A ±J spin glass on the square-octagon lattice, repeating every 24 sites

The infinite square-octagon lattice consists of the integer points (x, y) with exactly one coordinate divisible by 3, with metric R² = x² + y². Spins σ = ±1 have H = −Σ J σσ′, with bonds on the pairs at R² = 1 and those at 2. The couplings have periods (9,0) and (0,6). A cell's sites are a (1,0), b (2,0), c (4,0), d (5,0), e (7,0), f (8,0), g (0,1), h (3,1), i (6,1), j (0,2), k (3,2), l (6,2), m (1,3), n (2,3), o (4,3), p (5,3), q (7,3), r (8,3), s (0,4), t (3,4), u (6,4), v (0,5), w (3,5), x (6,5). Two letters name a bond, which may cross into the next cell. Unless listed, J = 1.

Sample 1: J = −1 on ag, bw, cw, gj, lp, mn, ms, ot, pu.
Sample 2: J = −1 on bh, di, ef, ei, fv, hk, kn, ko, op, sv.
Sample 3: J = −1 on av, bw, cw, ef, ex, fv, gj, qr, rs.
Sample 4: J = −1 on ab, av, bh, bw, cw, hk, kn, lp, lq, ms, pu, qr, rs, sv, tw, ux.

Bound each sample's ground-state energy per cell, E₀, over all configurations of the infinite lattice.

Per cell, E = −S + 2W, where S is the sum of the strengths |J|, and W is that sum over the broken (positive) terms. A loop with a negative product of J is frustrated: it must break a bond. If such loops are weighted so that those through each term add to at most its strength, their total weight is at most W. Those tried here repeat no letter, and loops must close in the infinite lattice.

Sample 1 has S = 36. Its shortest candidates have 4 terms (agfv, jmsr, knto), and the best weights give W ≥ 3. Breaking ag, jm, kn in every cell would pay for these, but gives abwtnmsv no break. Allowing up to 8 terms (8 candidates) gives 4.
The certificate puts weight 1/2 on agfv, jmsr, knto, abwtnmsv, abhknmjg, cdxupotw, cdilpokh, efgjrqli. So E₀ ≥ −36 + 2·4 = −28.
Setting σ = +1 only on j, m, o, p, w breaks ag, jr, ko, tw, so W = 4 and E₀ = −28. The shortest loops proved 75% of W. A ground state can break terms with spare strength only at zero density, and here these are bh, bw, ch, cw, di, dx, ef, ei, ex, fv, lp, lq, pu, qr, qu, rs, sv, ux.

Sample 2 has S = 36. Its shortest candidates have 4 terms (agfv, bhcw), and the best weights give W ≥ 2. Breaking ag, bh in every cell would pay for these, but gives abwtnmsv no break. Allowing up to 8 terms (6 candidates) gives 3.
The certificate puts weight 1/2 on agfv, bhcw, abwtnmsv, abhknmjg, cdxupotw, efvsrqux. So E₀ ≥ −36 + 2·3 = −30.
Setting σ = +1 only on c, d, e, h, n, o, t, v, w, and reversing all spins with each step of (0,6), breaks cw, fv, mn, so W = 3 and E₀ = −30. The shortest loops proved 67% of W.

Sample 3 has S = 36. Its shortest candidates have 4 terms (diex, jmsr), and the best weights give W ≥ 2. Breaking di, jm in every cell would pay for these, but gives cdxupotw no break. Allowing up to 8 terms (6 candidates) gives 3.
The certificate puts weight 1/2 on diex, jmsr, abhknmjg, cdxupotw, efvsrqux, efgjrqli. So E₀ ≥ −36 + 2·3 = −30.
Setting σ = +1 only on j, r, and reversing all spins with each step of (0,6), breaks dx, ef, jm, so W = 3 and E₀ = −30. The shortest loops proved 67% of W.

Sample 4 has S = 36. Its shortest candidates have 4 terms (agfv, bhcw, knto, lpuq), and the best weights give W ≥ 4.
The certificate puts weight 1 on agfv, bhcw, knto, lpuq. So E₀ ≥ −36 + 2·4 = −28.
Setting σ = +1 only on b, k, o, p, q, s, t, u breaks av, cw, nt, pu, so W = 4 and E₀ = −28. Strength is spare on ab, cd, di, dx, ef, ei, ex, gj, hk, il, jm, jr, mn, ms, op, qr, rs, sv, tw, ux.

All this took 0.3 s.